A renormalized lower bound for the spin-1 Heisenberg chain with single-ion anisotropy

Each site n ∈ ℤ has a spin Sₙ of length 1 (ħ = 1), and

H = Σₙ [Sₙ·Sₙ₊₁ − 0.25 (Sᶻₙ)²].

Bound the ground-state energy per site, e, by consistent marginals that a matrix-product tensor compresses.

Bounds are rounded outwards (lower ones down, upper ones up). Gaps come from the printed numbers.

Turning every second spin by π about y makes the summand −SˣₙSˣₙ₊₁ + SʸₙSʸₙ₊₁ − SᶻₙSᶻₙ₊₁ − 0.25 (Sᶻₙ)², and all below is in that frame. Take the matrix-product state with A(+) = [[5, 0], [0, 0]], A(0) = [[0, 3], [3, 0]] and A(−) = [[0, 0], [0, 3]]. On the entries 11, 12, 22 of a symmetric M, its transfer map M → ΣAMAᵀ is [[25, 0, 9], [0, 9, 0], [9, 0, 9]], with leading eigenvalue 17 + √145 ≈ 29.04. Contracting with the fixed point [[0.690, 0], [0, 0.310]] (shown rounded) on both sides gives ⟨SˣₙSˣₙ₊₁⟩ = 0.3578, ⟨SʸₙSʸₙ₊₁⟩ = −0.3578, ⟨SᶻₙSᶻₙ₊₁⟩ = 0.6328 and ⟨(Sᶻₙ)²⟩ = 0.7684, so e ≤ −1.540. Bond dimension χ = 48 gives e ≤ −1.577. The best product state found has −1.250, which puts the correlation energy at about 0.327. Gaps to −1.577, in brackets below, are fractions of that.

Minimizing the energy over density matrices of a window whose left and right marginals agree gives e ≥ −2.172 on 2 sites (182%), −1.677 on 3 (31%), −1.674 on 4 (30%) and −1.613 on 5 (11%), the last in 2 s.

Beyond four sites, keep only ω = (1⊗W⊗1)ρ(1⊗W⊗1)ᵀ, of side 9χ², where W sends the inner spins to the product of their matrices: ++ → [[25, 0], [0, 0]], +0 → [[0, 15], [0, 0]], +− → [[0, 0], [0, 0]], 0+ → [[0, 0], [15, 0]], 00 → [[9, 0], [0, 9]], 0− → [[0, 9], [0, 0]], −+ → [[0, 0], [0, 0]], −0 → [[0, 0], [9, 0]], −− → [[0, 0], [0, 9]], and so on. If R and L multiply in one more spin's matrix on the right and on the left, the next length's ω′ ⪰ 0 has tr_right ω′ = (1⊗R)ω(1⊗R)ᵀ and tr_left ω′ = (L⊗1)ω(L⊗1)ᵀ. The state is also averaged over the rotation by π about z and the rotation by π about x, which the four-site ρ must respect. The true state meets all these conditions whatever the tensor, so each entry below is a lower bound on e. A column ends when it stalls, closes the gap or grows costly.

sites | side of ρ | the tensor above | a χ = 3 tensor with energy −1.562
6 | 729 | −1.614 (11%), 0.2 s | −1.612 (11%), 2 s
8 | 6561 | −1.605 (8.6%), 0.3 s | −1.600 (7.0%), 5 s
12 | 3¹² | −1.604 (8.3%), 0.6 s | −1.597 (6.1%), 9 s
16 | 3¹⁶ | −1.604 (8.3%), 1 s | −1.597 (6.1%), 17 s

Compression leaves a gap of 0.020 at best in this table, 1.8 times smaller than the 0.036 of five full sites. A random χ = 2 tensor gives −1.634 (17%) on 12 sites. Altogether −1.597 ≤ e ≤ −1.577. The lower bound comes from the table's entry for 16 sites and χ = 3, and the upper from the state with χ = 48, by separate certificates that are not printed.

uncertified mean, in the turned frame | optimum on 16 sites, χ = 3 | a trial state of large χ
SˣₙSˣₙ₊₁ | 0.4089 | 0.4034
SʸₙSʸₙ₊₁ | −0.4089 | −0.4034
SᶻₙSᶻₙ₊₁ | 0.5922 | 0.5845
(Sᶻₙ)² | 0.7449 | 0.7439